Testing a bound from the variance for a linear rotor in an axial field

(a) A linear rotor has H = L² + V with V = −cos θ, in units of its rotational constant. E₀ is its lowest energy. The ground state has no node, so work among functions of θ alone. Here ∇²ψ = ψ″ + ψ′ cot θ, with weight sin θ. With c = cos θ ∈ [−1, 1], V = −c. The state ψ = 1 − c/2 has mean energy η and variance σ². Let C = η − σ²/2, which is Temple's formula with the free problem's first spacing. Prove or refute the claim E₀ ≥ C.
(b) As in (a), with V = −2 cos θ (which becomes −2c).
(c) A linear rotor has H = L² + V with V = −16 cos θ, in units of its rotational constant. With c = cos θ ∈ [−1, 1], V = −16c. Let C = η − σ. The rest is as in (a).

Bounds are rounded outwards (lower ones down, upper ones up), and in the proof C is rounded towards E₀. Gaps and percentages come from the rounded numbers as printed.

(a) For ψ = 1 − c/2, Hψ = c²/2 − 2c. Averaging over the normalized measure, ⟨cⁿ⁺²⟩/⟨cⁿ⟩ = (n + 1)/(n + 3) and odd moments vanish, so ⟨c²⟩ = 1/3 and ⟨c⁴⟩ = 1/5. Then
  ‖ψ‖² = ⟨c²/4 − c + 1⟩ = 1/12 + 1 = 13/12
  (ψ, Hψ) = ⟨−c³/4 + 3c²/2 − 2c⟩ = 1/2
  ‖Hψ‖² = ⟨c⁴/4 − 2c³ + 4c²⟩ = 1/20 + 4/3 = 83/60
so η = (1/2)/(13/12) = 6/13 and σ² = (83/60)/(13/12) − (6/13)² = 899/845. So C = 6/13 − (899/845)/2 = −119/1690 > −0.0705. Temple's inequality would need a proof that the rest of the spectrum in this sector lies above 6/13 + 2 = 32/13.

Take ψ = 1 + c/2, so that ψ′ = −(1/2) sin θ. Averaging over the normalized measure, ⟨cⁿ⁺²⟩/⟨cⁿ⟩ = (n + 1)/(n + 3) and odd moments vanish, so ⟨c²⟩ = 1/3. Then
  norm = ⟨c²/4 + c + 1⟩ = 1/12 + 1 = 13/12
  kinetic = ⟨−c²/4 + 1/4⟩ = −1/12 + 1/4 = 1/6
  potential = ⟨−c³/4 − c² − c⟩ = −1/3
and E₀ ≤ (1/6 − 1/3)/(13/12) = −2/13 < −0.1538. That is less than C, so the claim is false.

A valid lower bound. For real W(θ), integrating ‖ψ′ + Wψ‖² by parts gives H = A†A + U, with A = d/dθ + W and U = V + div W − W², where div W = W′ + W cot θ. As A†A ≥ 0, E₀ ≥ inf U, and a number lies under U if the difference can be written with no negative term. With W = a sin θ, U = a²c² + (2a − 1)c − a², and inf U is largest near a = 0.431. For W = (5/12) sin θ,
  div W = 5c/6 and W² = 25/144 − 25c²/144
  U = 25c²/144 − c/6 − 25/144
  U + 31/144 = 25c²/144 − c/6 + 1/24 = (1/6)(c − 1/2)² + c²/144 ≥ 0
so E₀ ≥ −31/144 > −0.2153.

So −0.2153 ≤ E₀ ≤ −0.1538, a gap of 7.3% of the zero-point energy (0.842). Numerically (uncertified) E₀ ≈ −0.15766. On the same scale the lower bound misses it by 6.8%, and the upper by 0.46%. C ≈ −0.07041 lies above the numerical E₀ by 10% of that scale. The next level in this sector is near 2.09, against η ≈ 0.462.

(b) For ψ = 1 − c/2, (H − 1)ψ = c² − 5c/2 − 1. Averaging over the normalized measure, ⟨cⁿ⁺²⟩/⟨cⁿ⟩ = (n + 1)/(n + 3) and odd moments vanish, so ⟨c²⟩ = 1/3 and ⟨c⁴⟩ = 1/5. Then
  ‖ψ‖² = ⟨c²/4 − c + 1⟩ = 1/12 + 1 = 13/12
  (ψ, (H − 1)ψ) = ⟨−c³/2 + 9c²/4 − 2c − 1⟩ = 3/4 − 1 = −1/4
  ‖(H − 1)ψ‖² = ⟨c⁴ − 5c³ + 17c²/4 + 5c + 1⟩ = 1/5 + 17/12 + 1 = 157/60
so η = 1 + (−1/4)/(13/12) = 10/13 and σ² = (157/60)/(13/12) − (3/13)² = 1996/845. So C = 10/13 − (1996/845)/2 = −348/845 > −0.412. Temple's inequality would need a proof that the rest of the spectrum in this sector lies above 10/13 + 2 = 36/13.

Take ψ = 1 + c, so that ψ′ = −sin θ. Averaging over the normalized measure, ⟨cⁿ⁺²⟩/⟨cⁿ⟩ = (n + 1)/(n + 3) and odd moments vanish, so ⟨c²⟩ = 1/3. Then
  norm = ⟨c² + 2c + 1⟩ = 1/3 + 1 = 4/3
  kinetic = ⟨−c² + 1⟩ = −1/3 + 1 = 2/3
  potential = ⟨−2c³ − 4c² − 2c⟩ = −4/3
and E₀ ≤ (2/3 − 4/3)/(4/3) = −1/2 = −0.5. That is less than C, so the claim is false.

A valid lower bound. With W = (bc + a) sin θ, U = b²c⁴ + 2abc³ + (a² − b² + 3b)c² + (−2ab + 2a − 2)c − a² − b, and inf U is largest near a = 0.843 and b = −0.135. For W = (17/20 − 23c/160) sin θ,
  div W = −69c²/160 + 17c/10 + 23/160 and W² = −529c⁴/25600 + 391c³/1600 − 17967c²/25600 − 391c/1600 + 289/400
  U = 529c⁴/25600 − 391c³/1600 + 6927c²/25600 − 89c/1600 − 463/800
  U + 47/80 = (1 − c)[(225/3584)(c − 28/75)² + c²(28839/179200 − 529c/25600)] ≥ 0
so E₀ ≥ −47/80 > −0.588.

So −0.588 ≤ E₀ ≤ −0.500, a gap of 6.1% of the zero-point energy (1.44). Numerically (uncertified) E₀ ≈ −0.5573. On the same scale the lower bound misses it by 2.1%, and the upper by 4.0%. C ≈ −0.4118 lies above the numerical E₀ by 10% of that scale. The next level in this sector is near 2.29, against η ≈ 0.769.

(c) For ψ = 1 − c/2, (H − 5)ψ = 8c² − 29c/2 − 5. Averaging over the normalized measure, ⟨cⁿ⁺²⟩/⟨cⁿ⟩ = (n + 1)/(n + 3) and odd moments vanish, so ⟨c²⟩ = 1/3 and ⟨c⁴⟩ = 1/5. Then
  ‖ψ‖² = ⟨c²/4 − c + 1⟩ = 1/12 + 1 = 13/12
  (ψ, (H − 5)ψ) = ⟨−4c³ + 61c²/4 − 12c − 5⟩ = 61/12 − 5 = 1/12
  ‖(H − 5)ψ‖² = ⟨64c⁴ − 232c³ + 521c²/4 + 145c + 25⟩ = 64/5 + 521/12 + 25 = 4873/60
so η = 5 + (1/12)/(13/12) = 66/13 and σ² = (4873/60)/(13/12) − (1/13)² = 63344/845. So C = 66/13 − √(63344/845) > −3.59. Some point of the spectrum lies within σ of η, but it need not be the lowest.

Take ψ = 1 + 2c, so that ψ′ = −2 sin θ. Averaging over the normalized measure, ⟨cⁿ⁺²⟩/⟨cⁿ⟩ = (n + 1)/(n + 3) and odd moments vanish, so ⟨c²⟩ = 1/3. Then
  norm = ⟨4c² + 4c + 1⟩ = 4/3 + 1 = 7/3
  kinetic = ⟨−4c² + 4⟩ = −4/3 + 4 = 8/3
  potential = ⟨−64c³ − 64c² − 16c⟩ = −64/3
and E₀ ≤ (8/3 − 64/3)/(7/3) = −8. That is less than C, so the claim is false.

A valid lower bound. With W = (bc + a) sin θ, U = b²c⁴ + 2abc³ + (a² − b² + 3b)c² + (−2ab + 2a − 16)c − a² − b, and inf U is largest near a = 3.18 and b = −0.623. For W = (16/5 − 16c/25) sin θ,
  div W = −48c²/25 + 32c/5 + 16/25 and W² = −256c⁴/625 + 512c³/125 − 6144c²/625 − 512c/125 + 256/25
  U = 256c⁴/625 − 512c³/125 + 4944c²/625 − 688c/125 − 48/5
  U + 1089/100 = (c − 5/8)²[(1 − c)(1984/625 − 256c/625) + 44/625] + (16/625)(c − 15/16)² ≥ 0
so E₀ ≥ −1089/100 = −10.89.

So −10.89 ≤ E₀ ≤ −8.00, a gap of 56% of the zero-point energy (5.14). Numerically (uncertified) E₀ ≈ −10.856. On the same scale the lower bound misses it by 0.66%, and the upper by 56%. C ≈ −3.581 lies above the numerical E₀ by 142% of that scale. The next level in this sector is near −0.663, against η ≈ 5.08.